Handy–Bessis bounds for the potential 2r (three dimensions, ℓ = 2)

A particle in three dimensions has H = ½p² + V(r), with V = 2r and ħ = m = 1. Its angular momentum is ℓ = 2. Bound the lowest level of this sector, E₀.

Bounds, including derived ones, are rounded outwards (lower ones down, upper ones up). Widths and widening factors come from the printed numbers.

The reduced radial function u obeys −0.5u″ + Uu = Eu, with U = 3r⁻² + 2r, and vanishes at the origin like r³. The lowest state has no node, so μₜ = ∫rᵗ Gu dr, with G = r³, are the moments of a positive measure. For a test function Gh, (H − E)Gh = GR with
  R = −0.5h″ − 3r⁻¹h′ + (2r − E)h.
At E = E₀, ∫GRu dr = 0. Taking h = rᵗ gives
  2μₜ₊₁ − Eμₜ − 0.5t(t + 5)μₜ₋₂ = 0
With μ₀ = 1, in terms of E and μ₋₁,
  μ₁ = 0.5E
  μ₂ = 0.25E² + 1.5μ₋₁
  μ₃ = 3.5 + 0.125E³ + 0.75Eμ₋₁
  μ₄ = (76E + E⁴ + 6E²μ₋₁)/16
  μ₅ = (148E² + E⁵ + 432μ₋₁ + 6E³μ₋₁)/32

Their Hankel matrix must be positive, also when weighted by r⁻¹. For instance,
  μ₋₁μ₁ − 1 = −1 + 0.5Eμ₋₁ ≥ 0
  μ₂ − μ₁² = 1.5μ₋₁ ≥ 0
Where that fails, some h has R > 0, which the integral above forbids at E₀. At E = 5.1,
  h = r⁵ + 50r⁴ − 900r³ + 5400r² − 14100r + 13880
  h′ = 5r⁴ + 200r³ − 2700r² + 10800r − 14100
  h″ = 20r³ + 600r² − 5400r + 10800
  R = 2r⁶ + 94.9r⁵ − 2055r⁴ + 15365r³ − 56640r² + 110470r − 108588 + 42300r⁻¹
R is positive for r > 0, with minimum 52 at r ≈ 2.72. As h > 0 too, the local energy E + R/h exceeds E, and E₀ > 5.1 (Barta).
At E = 5.7,
  h = r⁷ + 1000r⁶ − 20000r⁵ + 156000r⁴ − 584000r³ + 973000r² − 250000r − 752000
  h′ = 7r⁶ + 6000r⁵ − 100000r⁴ + 624000r³ − 1752000r² + 1946000r − 250000
  h″ = 42r⁵ + 30000r⁴ − 400000r³ + 1872000r² − 3504000r + 1946000
  R = 2r⁸ + 1994.3r⁷ − 45700r⁶ + 425958r⁵ − 2090200r⁴ + 5774800r³ − 8854100r² + 6929000r − 2524600 + 750000r⁻¹
R is positive for r > 0, with minimum 840 at r ≈ 3.57. Here h changes sign at r ≈ 3.25. Kept only where h < 0, so that hR < 0, the test function is a trial state of energy below E, so E₀ < 5.7.
The table has the best bounds found as more moments are used, each with an exactly checked h. Diagonalization guides the search for E. The interval's width is relative to the first excitation energy in this sector, E₁ − E₀ ≈ 1.74.

moments up to | matrix size | E₀ | width | seconds
r² | 2 | none | — | 0.07
r⁴ | 3 | ≥ 4.39 | — | 0.03
r⁶ | 4 | [5.19, 7.72] | 1.5 | 0.04
r⁸ | 5 | [5.311, 5.58] | 0.15 | 0.04
r¹⁰ | 6 | [5.318, 5.364] | 0.026 | 0.05
r¹² | 7 | [5.343, 5.3543] | 0.0065 | 0.05
r¹⁴ | 8 | [5.35188, 5.3539] | 0.0012 | 0.07
r¹⁶ | 9 | [5.35231, 5.35273] | 2.4×10⁻⁴ | 0.07
r²⁰ | 11 | [5.352363, 5.3523762] | 7.6×10⁻⁶ | 0.1
r²⁴ | 13 | [5.35237419, 5.35237458] | 2.2×10⁻⁷ | 0.2

With moments up to r¹⁰: leaving out the matrix weighted by r⁻¹ widens the interval to [5.318, 5.41], by a factor of 2.0. Any positive factor may multiply both the measure and the test function, which changes the recursion. With moments up to r¹⁰, and factors scaled to the diagonalized state's size:

factor | E₀ | width
exp(−0.8r) | [5.3503, 5.358] | 0.0044
exp(−2r) | [5.3512, 5.35255] | 7.8×10⁻⁴
exp(−5r) | [5.3506, 5.3540] | 0.0020

With the factor exp(−2r),
  R = −0.5h″ + (2 − 3r⁻¹)h′ + (2r − 2 + 6r⁻¹ − E)h
  2μₜ₊₁ − [2 + E]μₜ + 2(t + 3)μₜ₋₁ − 0.5t(t + 5)μₜ₋₂ = 0
At E = 5.33,
  h = r⁵ + 100r⁴ − 780r³ + 1500r² + 46r + 530
  h′ = 5r⁴ + 400r³ − 2340r² + 3000r + 46
  h″ = 20r³ + 1200r² − 4680r + 3000
  R = 2r⁶ + 192.67r⁵ − 2277r⁴ + 10092.4r³ − 22063r² + 25082.82r − 14016.9 + 3042r⁻¹
R is positive for r > 0, with minimum 1.2 at r ≈ 1.73. Also h > 0, so E₀ > 5.33.
At E = 5.358,
  h = r⁷ + 1000r⁶ − 10700r⁵ + 37000r⁴ − 33900r³ − 10500r² − 65500r − 25400
  h′ = 7r⁶ + 6000r⁵ − 53500r⁴ + 148000r³ − 101700r² − 21000r − 65500
  h″ = 42r⁵ + 30000r⁴ − 214000r³ + 444000r² − 203400r − 21000
  R = 2r⁸ + 1992.642r⁷ − 28738r⁶ + 170688.6r⁵ − 544246r⁴ + 1013936.2r³ − 1126541r² + 732949r − 263606.8 + 44100r⁻¹
R is positive for r > 0, with minimum 43 at r ≈ 2.14. Here h changes sign at r ≈ 3.98, so E₀ < 5.358.

moments up to | E₀ with this factor | width | seconds
r² | ≥ 4.99 | — | 0.02
r⁴ | [5.08, 5.49] | 0.24 | 0.03
r⁶ | [5.335, 5.402] | 0.039 | 0.03
r⁸ | [5.3489, 5.3567] | 0.0045 | 0.04
r¹⁰ | [5.3512, 5.35255] | 7.8×10⁻⁴ | 0.04
r¹² | [5.352347, 5.35254] | 1.1×10⁻⁴ | 0.05
r¹⁴ | [5.352360, 5.3523788] | 1.1×10⁻⁵ | 0.07
r¹⁶ | [5.3523736, 5.3523750] | 8.0×10⁻⁷ | 0.08
r²⁰ | [5.35237422, 5.35237426] | 2.3×10⁻⁸ | 0.1

Perturbation theory about the Coulomb potential −6/r, whose lowest state is r³ exp(−2r), multiplies that state by 1 + h₁ + h₂ + …, with
  h₁ = 2r − 0.5r²
  h₂ = (42r² − 22r³ + 3r⁴)/24
Its partial sums, of the terms as rounded, compare with the best bounds on E₀ as follows.

order | energy term | sum | (sum − nearer bound)/(E₁ − E₀)
0 and 1 | 5.5 | 5.500 | 0.085
2 | −0.25 | 5.250 | −0.059
3 | 7/32 ≈ 0.219 | 5.469 | 0.067
4 | −189/512 ≈ −0.369 | 5.100 | −0.15
5 | 1113/1024 ≈ 1.087 | 6.187 | 0.48
6 | −33929/8192 ≈ −4.142 | 2.045 | −1.9

Let E* be the lowest level for ℓ = 3. With test functions r⁴ exp(−2r) h,
  R = −0.5h″ + (2 − 4r⁻¹)h′ + (2r − 2 + 8r⁻¹ − E)h
  2μₜ₊₁ − [2 + E]μₜ + 2(t + 4)μₜ₋₁ − 0.5t(t + 7)μₜ₋₂ = 0
  μ₋₁ = 0.25 + 0.125E − 0.25μ₁
  μ₂ = −4.5 + 0.25E + 0.5μ₁ + 0.5Eμ₁
  μ₃ = −2E + 0.125E² − 5.5μ₁ + 0.75Eμ₁ + 0.25E²μ₁
At E = 6.32,
  h = r⁵ + 100r⁴ − 800r³ + 1600r² + 20r + 550
  h′ = 5r⁴ + 400r³ − 2400r² + 3200r + 20
  h″ = 20r³ + 1200r² − 4800r + 3200
  R = 2r⁶ + 191.68r⁵ − 2414r⁴ + 11426r³ − 26672r² + 32133.6r − 18776 + 4320r⁻¹
R is positive for r > 0, with minimum 6.6 at r ≈ 2.09. Also h > 0, so E* > 6.32.
At E = 6.42,
  h = r⁵ − 16r⁴ + 84r³ − 130r² − 65r + 20
  h′ = 5r⁴ − 64r³ + 252r² − 260r − 65
  h″ = 20r³ − 192r² + 504r − 260
  R = 2r⁶ − 40.42r⁵ + 320.72r⁴ − 1253.28r³ + 2492.6r² − 2232.7r + 351.6 + 420r⁻¹
R is positive for r > 0, with minimum 0.53 at r ≈ 1.52. Here h changes sign at r ≈ 0.222 and 4.15, so E* < 6.42.
Moments up to r²⁰ put E* in [6.36376749, 6.36376754], and E* − E₀ in [1.01139323, 1.01139332].